Boundary terms in a cluster bound for the t–J model on the triangular tube at n = 1/2

Spin-½ electrons move on an infinite one-dimensional lattice with sites A, B and C in each cell, and the operators c are projected so that no site is doubly occupied. Each cell's bonds, with the far end's cell offset in brackets, are of two types:
  α (legs): A–A(1), B–B(1), C–C(1), with t = 1, J = 1
  β (rungs): A–B, A–C, B–C, with t = 2, J = 4
Each site has four bonds.

  H = Σ_bonds [−t T_ij + J(S_i·S_j − (1/4) n_i n_j)],

with T_ij = Σ_σ (c†_iσ c_jσ + h.c.), n_i = n_i↑ + n_i↓ and S_i the spin at i. There are n = 1/2 electrons per site, or 3/2 per cell, and e is the ground-state energy per site.

Take the cluster A0 A1 B1 C1 A2, with sites numbered 1 to 5 in that order. Sites are named by position, so B1 is site B of cell 1. Which equalities between the means of equivalent operators raise its lower bound on e most, starting from equal weights?

Bounds are rounded outwards (lower ones down, upper ones up). Gaps and percentages come from the printed numbers.

Averaging a ground state over the lattice's symmetries keeps its energy and gives equivalent terms equal means. All sites are equivalent. So if a cluster operator h has the same total coefficient, for each type of term, as one cell of H − μ Σ n_i, then 3e − 1.5μ = ⟨h⟩, which is at least the lowest level λ of h over all sectors of particle number and Sᶻ. Each bound has its own best μ, and a cluster's means refer to a mixture of the lowest states of h with the right density. The cluster has the bonds α 12 25, β 23 24 34. Equal weights give
  h = −1.5(T_12 + T_25) − 2(T_23 + T_24 + T_34) + 1.5(S_1·S_2 + S_2·S_5) − 0.375(n_1 n_2 + n_2 n_5) + 4(S_2·S_3 + S_2·S_4 + S_3·S_4) − (n_2 n_3 + n_2 n_4 + n_3 n_4) − μ[0.6(n_1 + n_2 + n_3 + n_4 + n_5)],
and e ≥ −2.9328 at μ ≈ −0.71. The largest sector has 30 states. Some of the means that should agree are (uncertified)
  T_23 0.591, T_34 0.633;
  S_2·S_3 −0.210, S_3·S_4 −0.267;
  n_1 0.248, n_2 0.658, n_3 0.672.

Upper bounds come from trial states. Uncorrelated sites, filled at random, have energy −0.3125. A Fermi sea with one fixed spin direction on each site in a quadrupled cell (a net spin of 0.05 per site, densities that differ by up to 0.66 on equivalent sites) gives e ≤ −1.4861. Matrix-product states of bond dimension 16, 40 and 100 give e ≤ −2.2958, −2.3056 and −2.3072. A gap is the distance from a lower bound to −2.3072, relative to the energy −0.3125 + 2.3072 = 1.9947 gained over the uncorrelated sites.

If operators F and G are equivalent in the lattice, a multiple of F − G may be added to h, and the best one forces ⟨F⟩ = ⟨G⟩. Below, operators are averaged over the permutations generated by (3 4) and (1 5). For the five types of operator whose means disagree most, among simple ones on up to three orbitals, imposing just the most violated relation gives
  n_3 − n_1, with mean 0.424: e ≥ −2.6830;
  n_3 S_2·S_4 − n_2 S_3·S_4, with mean 0.058: e ≥ −2.8993;
  S_2·S_3 − S_3·S_4, with mean 0.057: e ≥ −2.9280;
  T_34 − T_23, with mean 0.042: e ≥ −2.9309;
  n_2 T_34 − n_3 T_24, with mean 0.016: e ≥ −2.9325.
Each step below makes such trials and keeps the best, reoptimizing all coefficients. An arrow is a translation, and ~ another symmetry.
step | F | G | their sites | ⟨F⟩, ⟨G⟩ before | both after | lower bound | its rise as a share of the starting gap
1 | n_3 | n_1 | B1 ~ A0 | 0.672, 0.248 | 0.461 | −2.6830 | 40%
2 | n_2 | n_1 | A1 → A0 | 0.654, 0.461 | 0.500 | −2.6144 | 11%
3 | T_34 | T_23 | B1 C1 ~ A1 B1 | 0.701, 0.616 | 0.645 | −2.6071 | 1.2%

Every step only shifts weight between terms that h already had. Rounded to three decimals, the final certificate, at μ = −2.784, adds to h
  1.622(n_3 − n_1) + 1.986(n_2 − n_1) + 0.537(T_34 − T_23).
With 0, 1, 2, … electrons the lowest levels are about 0.00, −2.05, −3.645, −3.645, −3.53, 0.10. The proved minimum gives e ≥ [−3.6454 − 2.784 × 1.5]/3 ≥ −2.6072. A separate certificate, not shown, has less rounded coefficients, and its own minimum over all particle numbers gives −2.6071.

Optimizing the weights of H's terms imposes 5 relations and gives −2.6067. Whole families, with S_ij = ½ c†_i σ c_j + h.c. (σ being the Pauli matrices), add next to nothing to that. The trials were of n_k T_ij, S_k·S_ij and n_k S_i·S_j, alone and in combination.

The gap 0.2995 of the best bound splits among the terms of H by the difference of their uncertified means:
term | coefficient per site | mean in the bound | in the best trial state | part of the gap
T_ij on α bonds | −1 | 0.4957 | 0.2482 | 0.248
S_i·S_j on α bonds | 1 | −0.0607 | −0.0150 | 0.046
n_i n_j on α bonds | −0.25 | 0.2037 | 0.2382 | −0.009
T_ij on β bonds | −2 | 0.6449 | 0.6048 | 0.080
S_i·S_j on β bonds | 4 | −0.1330 | −0.1448 | −0.047
n_i n_j on β bonds | −1 | 0.1774 | 0.1955 | −0.018

Result: −2.6067 ≤ e ≤ −2.3072, a gap of 15%. The lower bound comes from optimizing the weights of H's terms, by a separate certificate that is not shown. The best mean-field energy found, −1.4861, is too high by 0.8211 to 1.1206.